Four quantum particles joined as a network of 6 bonds: bounds from springs

Four distinguishable particles of mass 1, except that number 4 has mass 2, move in the three-dimensional continuum at zero total momentum. They are bonded along 12, 13, 14, 23, 24, 34, and H = Σpᵢ²/2mᵢ + Σ_bonds v(r), with ħ = 1. Bound the ground-state energy E for v = ln r and v = r.

Bounds are rounded outwards (lower ones down, upper ones up), and the constants in their formulas in the safe direction; error margins can move even an exact value by one in its last digit. Percentages come from the printed numbers.

If the kinetic energy is at least Σap², with each p conjugate to its bond, then E is at least the sum of the lowest levels e(a) of ap² + v. The naive split divides each particle's 1/2m equally among its bonds. Any springs kr²/2 on the bonds give a split that wastes nothing: if their ground state has ⟨r²⟩ = (3/2)D on a bond, then a = kD²/2 and p = Σₗ⟨rₗ·r⟩pₗ/⟨r²⟩ (optimized Hall–Post). In the tables D, a and e are rounded down in turn, and sums count each bond of a row. For k = 1 the normal modes' z = ω² solve (2z − 5)(z − 4)² = 0, and are 2.50, 4, 4, so Σω = ΣD ≈ 5.581.
bonds | naive a | D | a
12, 13, 23 | 1/6 + 1/6 = 1/3 | 0.99999 | 0.49999
14, 24, 34 | 1/6 + 1/12 = 1/4 | 0.86037 | 0.37011

For v = ln r, scaling gives e(a) ≥ 1.04433 + (ln a)/2. The best springs obey k ∝ 1/D, solved by iteration (0.04 s) and rounded.
bond | naive e | e at k = 1 | tuned k | D | a | e
12 (×3) | 0.4950 | 0.6977 | 0.82 | 1.07520 | 0.47398 | 0.6710
14 (×3) | 0.3511 | 0.5473 | 1 | 0.88544 | 0.39200 | 0.5760
Summing over bonds gives E ≥ 2.5383 (naive), 3.7350 (k = 1) and 3.7410 (tuned k). Parabolas α + 0.569 kr²/2 that touch v lie above it, so envelope theory gives Σα + (3/2)Σω ≤ −1.0106 + 7.9521 × √0.569, and E ≤ 4.9879. A Gaussian with variances sD has ⟨H⟩ ≤ 1.9881/s + 3 ln s + 2.1152, so E ≤ 3.8810 at s = 0.663. Write it as exp(−ρ²/4s). Any function of this hyperradius ρ sees at most −0.88360∇² + 6 ln ρ − 4.1308 in 9 dimensions, the operator that reproduces those terms, so E ≤ 3.8276. A sum of 50 Gaussians reaches 3.7994 (4.8 s).
Thus 3.7410 ≤ E ≤ 3.7994. Relative to ⟨T⟩ = 3, the three splits fall short by 42%, 2.1% and 1.9%, and the envelope misses by 40%. Tuning the springs closes 9% of the gap left at k = 1.

For v = r, scaling gives e(a) ≥ 2.3381 a^(1/3). The best springs obey k ∝ 1/√D, solved by iteration (0.03 s) and rounded.
bond | naive e | e at k = 1 | tuned k | D | a | e
12 (×3) | 1.621 | 1.85573 | 0.92 | 1.03142 | 0.48936 | 1.84249
14 (×3) | 1.472 | 1.67870 | 1 | 0.87085 | 0.37918 | 1.69230
Summing over bonds gives E ≥ 9.279 (naive), 10.60329 (k = 1) and 10.60437 (tuned k). Parabolas α + 0.836 kr²/2 that touch v lie above it, so envelope theory gives Σα + (3/2)Σω ≤ 3.745 + 8.189 × √0.836, and E ≤ 11.233. A Gaussian with variances sD has ⟨H⟩ ≤ 2.0473/s + 9.3295 √s, so E ≤ 10.635 at s = 0.578. Functions of its hyperradius see at most −0.90992∇² + 3.1973 ρ in 9 dimensions, so E ≤ 10.623. A sum of 50 Gaussians reaches 10.617 (5.1 s).
Thus 10.60437 ≤ E ≤ 10.617. Relative to the best upper bound, the three splits fall short by 13%, 0.13% and 0.12%, and the envelope misses by 5.8%. Tuning the springs closes 8% of the gap left at k = 1.